Two qubits with XX coupling, and two modes with longitudinal and bond coupling

With Pauli matrices X, Y, Z and untruncated oscillators a and b, in units of a's quantum,
H = 0.25(Z₁ + Z₂) + 0.5X₁X₂ + a†a + 0.5b†b + (0.3Z₁ + 0.15Z₂)(a + a†) + 0.4X₁X₂(b + b†).
Bound the ground energy E from below, by sums of squares and by constraints on the ground state's moments.

Bounds are rounded outwards (lower ones down, upper ones up). Gaps and percentages come from the printed numbers, unless stated otherwise.

H is real and commutes with Z₁Z₂. A Ritz state with up to 10 quanta gives E ≤ −1.04159648, which is S ≈ 0.334 below the uncoupled level at −0.7071. Dropping the squares A†A with A = 0.3Z₁ + 0.15Z₂ + a and 0.5A†A with A = 0.8X₁X₂ + b leaves −0.4325 + 0.25(Z₁ + Z₂) + 0.5X₁X₂ − 0.09Z₁Z₂, so E ≥ −1.2297, a gap of 0.56 S.

Any other squares A†A may be dropped too, if what remains acts on the qubits alone. Letting A combine a, a†, b, b† and qubit operators of the same symmetry gives −1.0744, closing 83% of that gap. Further terms in A, the best pair first, with the runners-up in brackets:
iX₁Y₂a and iX₁Y₂a†: −1.0509, 95% closed (in their place, the pair with iY₁X₂a would reach about −1.0509 and that with iX₁Y₂b −1.0509).
Y₁Y₂b and Y₁Y₂b†: −1.0463, 97% closed (in their place, the pair with X₁X₂b would reach about −1.0463 and that with Z₂b −1.0476).
Z₁a and Z₁a†: −1.0433, 99% closed (in their place, the pair with Z₂a would reach about −1.0433 and that with Y₁Y₂a −1.0442).
iX₁Y₂b and iX₁Y₂b†: −1.04235, 99.6% closed (in their place, the pair with iY₁X₂b would reach about −1.04235 and that with Y₁Y₂a −1.04283).

Pruned and rounded, such a certificate is H = R + Σ Qᵢⱼvᵢ†vⱼ, with Q positive semidefinite and given by its lower triangle:
v = (Z₁, X₁X₂, iY₁X₂, Y₁Y₂, a, a†, b, b†, iX₁Y₂a, iX₁Y₂a†),
Q = [0.221; −0.023, 0.33; 0.25, −0.141, 0.331; 0.103, −0.018, 0.109, 0.093; 0.061, 0.025, 0.074, −0.033, 0.11; 0.059, −0.025, 0.074, 0.028, 0.014, 0.019; 0.06, 0.372, −0.073, 0.043, 0.018, −0.006, 0.475; −0.06, 0.028, −0.073, −0.043, 0.006, −0.018, 0, 0.025; −0.005, −0.094, −0.022, 0.185, −0.281, 0.005, −0.001, −0.069, 0.858; 0, −0.056, 0.022, −0.005, 0.005, 0.003, −0.069, −0.001, −0.014, 0.013].
Expanding reproduces H's terms with oscillators, for example:
Z₁a: 0.061 + 0.059 + 0.185 − 0.005 = 0.3
Z₂a: 0.094 + 0.056 = 0.15
X₁X₂b: 0.372 + 0.028 = 0.4
a†a: 0.11 + 0.019 + 0.858 + 0.013 = 1
b†b: 0.475 + 0.025 = 0.5
Z₁b: 0.06 − 0.06 = 0
X₁X₂a: 0.025 − 0.025 = 0
iY₁X₂a: −0.074 + 0.074 = 0
Y₁Y₂a: 0.005 − 0.033 + 0.028 = 0
Z₁Z₂a: −0.022 + 0.022 = 0
What remains is R = −1.032 − 0.032(Z₁ − Z₂) − 0.036Z₁Z₂, whose lowest eigenvalue gives E ≥ −1.068. This short version closes 86% of the first gap.

Allowing every A that is linear in the oscillators is the same as minimizing ⟨H⟩ over moments of degree 2 with all ⟨A†A⟩ ≥ 0, and gives −1.04192. An eigenstate also has ⟨[H, O]⟩ = 0, which that optimum violates. Of the most violated cases, these four gain most, with shares from unrounded bounds:
[H, Z₂b] = −0.4iX₁Y₂ − 0.5Z₂b − iX₁Y₂b − 0.8i(X₁Y₂b² + X₁Y₂b†b) has the mean 0.0054. Imposed alone, it closes 3.5% of what is left.
[H, Z₁b] = −0.4iY₁X₂ − 0.5Z₁b − iY₁X₂b − 0.8i(Y₁X₂b² + Y₁X₂b†b) has the mean 0.0054. Imposed alone, it closes 3.5% of what is left.
[H, Z₁a] = −0.3 − 0.15Z₁Z₂ − Z₁a − iY₁X₂a − 0.8i(Y₁X₂ab + Y₁X₂b†a) has the mean 0.0050. Imposed alone, it closes 3.0% of what is left.
[H, Z₂a] = −0.15 − 0.3Z₁Z₂ − Z₂a − iX₁Y₂a − 0.8i(X₁Y₂ab + X₁Y₂b†a) has the mean 0.0050. Imposed alone, it closes 3.0% of what is left.
A ground state has ⟨O†[H, O]⟩ ≥ 0 as well, since O cannot lower its energy. The cases that limit the fourth moments are
O = a²: ⟨0.6Z₁a†²a + 0.3Z₂a†²a + 2a†²a²⟩ ≤ 0.
O = ab: ⟨0.3Z₁a†b†b + 0.15Z₂a†b†b + 0.4X₁X₂a†b†a + 1.5a†b†ab⟩ ≤ 0.
O = b²: ⟨0.8X₁X₂b†²b + b†²b²⟩ ≤ 0.

In the table O runs over the products whose commutator fits the degree, and ⟨Oᵢ†[H, Oⱼ]⟩ is a positive matrix.
constraints | moments | lower bound | gap/S | time
degree 2: squares | 65 | −1.04192 | 9.7e-4 | 20 ms
and [H, O] | 65 | −1.04180 | 6.1e-4 | 20 ms
and O†[H, O] | 65 | −1.04180 | 6.1e-4 | 60 ms
degree 4: squares alone | 291 | −1.04192 | 9.7e-4 | 0.4 s
and O†[H, O] for O = a², ab, b² | 291 | −1.041614 | 5.2e-5 | 0.3 s
and [H, O] | 291 | −1.0416047 | 2.5e-5 | 0.4 s
and O†[H, O] | 291 | −1.04159705* | 1.7e-6 | 0.8 s
*Proved, but the solver was too inaccurate to tell whether these constraints give more.
Squares of degree 4 alone gain nothing, as their quartic terms cannot cancel. The solver's residuals are bounded with the ground state's ‖aᵏψ‖ ≤ 0.45ᵏ and ‖bᵏψ‖ ≤ 0.8ᵏ, which follow from taking those powers for O. Maximizing ⟨H⟩ under the last row's constraints gives E ≤ −1.0415960 with no trial state.

With ⟨H⟩ held below the Ritz bound, the sixth row encloses these moments of the equal mixture of ground states:
moment | first row's optimum (uncertified) | proved
⟨Z₁⟩ | −0.565 | [−0.5650, −0.5648]
⟨Z₂⟩ | −0.565 | [−0.5650, −0.5648]
⟨X₁X₂⟩ | −0.767 | [−0.7683, −0.7682]
⟨Z₁a⟩ | −0.246 | [−0.2454, −0.2453]
⟨Z₂a⟩ | −0.246 | [−0.2454, −0.2453]
⟨X₁X₂b⟩ | −0.542 | [−0.5416, −0.5415]
⟨a²⟩ | 0.111 | [0.1103, 0.1105]
⟨a†a⟩ | 0.082 | [0.0823, 0.0824]
⟨b†b⟩ | 0.394 | [0.3934, 0.3935]